Bosons with three-body repulsion on the fishbone chain at filling 1

Each site of the infinite fishbone chain (a backbone of A sites, each with two B sites hanging from it) holds any number of bosons, n = b†b. An A site (1/3 of all) has 2 backbone bonds and 2 side bonds, and a B site has 1 side bond.
H = −Σ_backbone K_ij − 3 Σ_side K_ij + Σ u_i, with K_ij = b_i†b_j + h.c. and u = −8n(n − 1) + 10n(n − 1)(n − 2).
Bound e, the lowest energy per site at mean density ⟨n⟩ = 1.

Bounds and percentage ranges are rounded outwards (lower ends down, upper ends up). Gaps and other percentages come from the printed numbers.

Anderson's bound writes H as a sum of overlapping cluster Hamiltonians h, each at least its lowest level. A chemical potential handles the density: replacing u by v = u + 8.6n shifts e by 8.6. Each h conserves N = Σ n, so small N can be diagonalized (levels at or near the minimum are rounded down, to certified floors). For the tail of large N, h is bounded by a sum of one-site floors, since ±K_ij ≤ n_i + n_j.
A backbone bond has h = −K₁₂ + (1/8)(v₁ + v₂). On |1, 1⟩, |2, 0⟩ (symmetrized) it is [2.15, −2; −2, 0.15]. For N = 0…4 the lowest levels are 0, 0.075, −1.086, −1.275, −1.4054. For whole n the floor is 1.25n³ − 4.75n² + 3.575n ≥ 3n − 7.85 on each end, so h ≥ 3N − 15.7, which is at least −0.7 from N = 5 on.
A side bond, from A to B, has h = −3K₁₂ + (3/8)v₁ + v₂. On |0, 2⟩, |1, 1⟩, |2, 0⟩ it is [1.2, −3√2, 0; −3√2, 11.825, −3√2; 0, −3√2, 0.45]. For N = 0…4 the lowest levels are 0, 1.885, −1.8584, −0.768, −1.855. For whole n the floor is 3.75n³ − 14.25n² + 10.725n ≥ 20n − 54.825 on A and 10n³ − 38n² + 33.6n ≥ 20n − 44.8 on B, so h ≥ 20N − 99.625, which is at least 0.375 from N = 5 on.
So e ≥ −8.6 + 1/3 × (−1.4054) + 2/3 × (−1.8584) ≥ −10.308.

For the star of bonds around an A site, let h be 0.9u + 8.02n at the centre, plus the mean of 0.1u + 1.1n − K over its 2 backbone neighbours, plus the mean of 2u + 18.24n − 6K over its 2 side neighbours. For N = 0…9 the lowest levels are 0, 0.459, −1.382, −1.126, −1.445, −1.329, −1.4672, −1.221, −1.191, −0.195, and none is below 0.643 from there to N = 14. For whole n the floor is 9n³ − 34.2n² + 26.22n ≥ 15n − 42.36 on the centre, 0.5n³ − 1.9n² + 1.45n ≥ 15n − 52.75 on each of 2 tips and 10n³ − 38n² + 34.12n ≥ 15n − 33.76 on each of 2 tips, so h ≥ 15N − 215.38, which is at least 9.62 from N = 15 on. The stars add up to H with u replaced by u + 9.12n, so e ≥ −9.12 + 1/3 × (−1.4672) ≥ −9.610.

Trial states bound e from above. The best Gutzwiller product of one-site states that was found has probabilities P(0), P(1), … ≈ 0.204, 0.290, 0.480, 0.026, <0.001, … with |⟨b⟩| = 0.97 on A, and 0.500, 0.170, 0.325, 0.005, <0.001, … with |⟨b⟩| = 0.70 on B. From its unrounded amplitudes, on-site energy −5.8767 and hopping −3.3157 give e ≤ −9.192. Products of clusters of 2 and 1 sites, holding 1/2 of the side bonds, give −9.292. Matrix-product states of bond dimension 2, 4, 8 and 12 give −9.316, −9.460, −9.468 and −9.470.

In the table, a cluster's bonds first have equal weights within a class, each with its share of its ends. Then each u, n and bond gets its own weight. The chemical potential is optimized for every entry. Sectors up to the listed N are certified one by one, on symmetric states, which hold the lowest level by Perron–Frobenius. Gaps from the reweighted bounds to −9.470 are relative to T = 3.22, the size of the hopping energy in the matrix-product state.
clusters | sites | N ≤ | states in the largest sector | e ≥ (equal) | e ≥ (reweighted) | gap | seconds
bonds | 2, 2 | 24 | 25 | −10.308 | −10.194 | 22% | 0.2
stars | 5 | 16 | 1485 | −9.616 | −9.609 | 4.3% | 0.9
sections 2 sites long | 6 | 15 | 2508 | −9.587 | −9.587 | 3.6% | 0.4

At the optimum the 6-site cluster has N = 6. Thus −9.587 ≤ e ≤ −9.470, and the Gutzwiller bound is too high by 8.6% to 13% of T.

With the hopping scaled by s, using reweighted sections 2 sites long:
s | e ≥ | Gutzwiller e ≤ | its largest |⟨b⟩|
1/4 | −8.094 | −7.999 | 0
1/2 | −8.380 | −8.016 | 0.48
3/4 | −8.875 | −8.452 | 0.87
5/4 | −10.479 | −10.081 | 1.02
3/2 | −11.490 | −11.060 | 1.05
2 | −13.705 | −13.171 | 1.08
As e is concave in s, the true hopping energy at s = 1 is at least (−10.479 + 9.47)/0.25 = −4.036 and at most (−9.47 + 8.875)/0.25 = −2.38.